Barta bounds for the 1sσ level of NC¹²⁺ at R = 0.2

An electron in ℝ³ has H = −½Δ − 7/r_A − 6/r_B in atomic units, with A and B fixed 0.2 apart. With ξ = (r_A+r_B)/0.2 and η = (r_B−r_A)/0.2, 1sσ is f(ξ)g(η), where f has no node and g has no node. We enclose its energy E without any integral.

Bounds are rounded outwards (lower ones down, upper ones up). Gaps come from the printed bounds.

The atomic ψ = exp(−7r_A) has Hψ/ψ = −49/2 − 6/r_B, which has no floor. With both cusps, exp(−7r_A − 6r_B) has Hψ/ψ = −85/2 − 42cos θ, where AB subtends θ at the electron, so −169/2 ≤ E ≤ −1/2.

For E = −50p², 2r_Ar_B(H−E) acts on fg as the sum of
X = −(ξ²−1)∂² − 2ξ∂ + p²(ξ²−1) − 2.6ξ and Y = −(1−η²)∂² + 2η∂ + p²(1−η²) − 0.2η.
X's lowest eigenvalue α and Y's lowest β grow with p and cancel at 1sσ, so α + β ≥ 0 at some p proves E ≥ −50p². By Barta's inequality they lie within the ranges of Xf/f and Yg/g for positive trial functions.

From below, take p = 1.07, t = (ξ−1)/(ξ+1) in [0,1), and f = (ξ+1)^(0.22) e^(−1.07ξ)h(t). Then Xf/f has the term (2.14×1.22 − 2.6)ξ ≥ 0.0108, and the rest is −0.691 − 0.048t − [t(1−t)²h″ + (1 − 5.84t + 0.56t²)h′]/h. Put h = exp(∫v dt) with v = 0.01. That makes the rest
−0.701 + 0.01t − 0.005t² − 0.0001t³,
whose turning and end values are −0.701 at t = 0, −0.696 at 0.89 and −0.696 at 1. Adding the ξ term's 0.0108, α ≥ −0.69.
Put g = exp(∫v dη) with v = 0.13 + 0.39η. Then Yg/g = 1.145 − 0.2η − 1.145η² − (1−η²)(0.407 + 0.101η + 0.152η²) + 2η(0.13 + 0.39η)
= 0.738 − 0.041η − 0.110η² + 0.101η³ + 0.152η⁴,
whose turning and end values are 0.720 at η = −1, 0.711 at −0.84, 0.741 at −0.16, 0.712 at 0.50 and 0.840 at 1. So β ≥ 0.71, α + β ≥ 0.02, and E ≥ −50(1.07)² ≥ −57.3. Here and below, coefficients are shown rounded, but each step and value uses the exact ones.

From above, take p = 1.051, and f = (ξ+1)^(0.236) e^(−1.051ξ)h(t). Then Xf/f has the term (2.102×1.236 − 2.6)ξ ≤ −0.001928, and the rest is −0.7321 − 0.0557t − [t(1−t)²h″ + (1 − 5.732t + 0.528t²)h′]/h. Put h = exp(∫v dt) with v = 0.01. That makes the rest
−0.7421 + 0.0015t − 0.0051t² − 0.0001t³,
whose turning and end values are −0.7421 at t = 0, −0.7420 at 0.15 and −0.7457 at 1. Adding the ξ term's −0.001928, α ≤ −0.743.
Put g = exp(∫v dη) with v = 0.1 + 0.368η. Then Yg/g = 1.1046 − 0.2η − 1.1046η² − (1−η²)(0.378 + 0.0736η + 0.1354η²) + 2η(0.1 + 0.368η)
= 0.7266 − 0.0736η − 0.1260η² + 0.0736η³ + 0.1354η⁴,
whose turning and end values are 0.7360 at η = −1, 0.7225 at −0.78, 0.7366 at −0.27, 0.6699 at 0.64 and 0.7360 at 1. So β ≤ 0.737, α + β ≤ −0.006, and E ≤ −50(1.051)² ≤ −55.23.

At p = 1.07, α's floor −0.69 becomes −0.73 without the coefficient 0.01. At p = 1.07, β's floor 0.71 becomes 0.57 without the coefficient 0.13 and −0.06 without the coefficient 0.39. Without (ξ+1)^(0.22), Xf/f would fall like −0.46ξ and give no bound.

Tuning p and the polynomials in the two exponents, of the listed degrees in t and η, gives these bounds on E. It starts from a fit to the finite-difference results below. The slack is how far the floors lie under α and β at the true p.
degrees | lower | upper | gap/(−E) | slack under α, β | time
0, 0 | −94.6 | −47.9 | 83% | 0.04, 0.9 | 4 ms
0, 1 | −84.6 | −49.0 | 64% | 0.04, 0.7 | 50 ms
1, 2 | −56.6 | −55.4 | 2.1% | 0.0007, 0.02 | 80 ms
1, 3 | −56.37 | −55.65 | 1.3% | 0.0007, 0.01 | 80 ms
2, 4 | −56.087 | −56.020 | 0.12% | 2×10⁻⁵, 0.002 | 70 ms
3, 6 | −56.0518 | −56.0484 | 0.0061% | 1×10⁻⁶, 7×10⁻⁵ | 90 ms
4, 8 | −56.05026 | −56.05011 | 0.00027% | <10⁻⁶, 3×10⁻⁶ | 0.1 s

Finite differences, uncertified, give E ≈ −56.0502 and α = −β ≈ −0.7195. At degree 2, the best Yg/g touches its floor at −0.87 (weight 0.26) and 0.53 (weight 0.74), the weights being the Lagrange multipliers of the search for the highest floor. As a distribution these have ⟨η⟩ = 0.17 and ⟨η²⟩ = 0.40, against the true 0.09 and 0.37.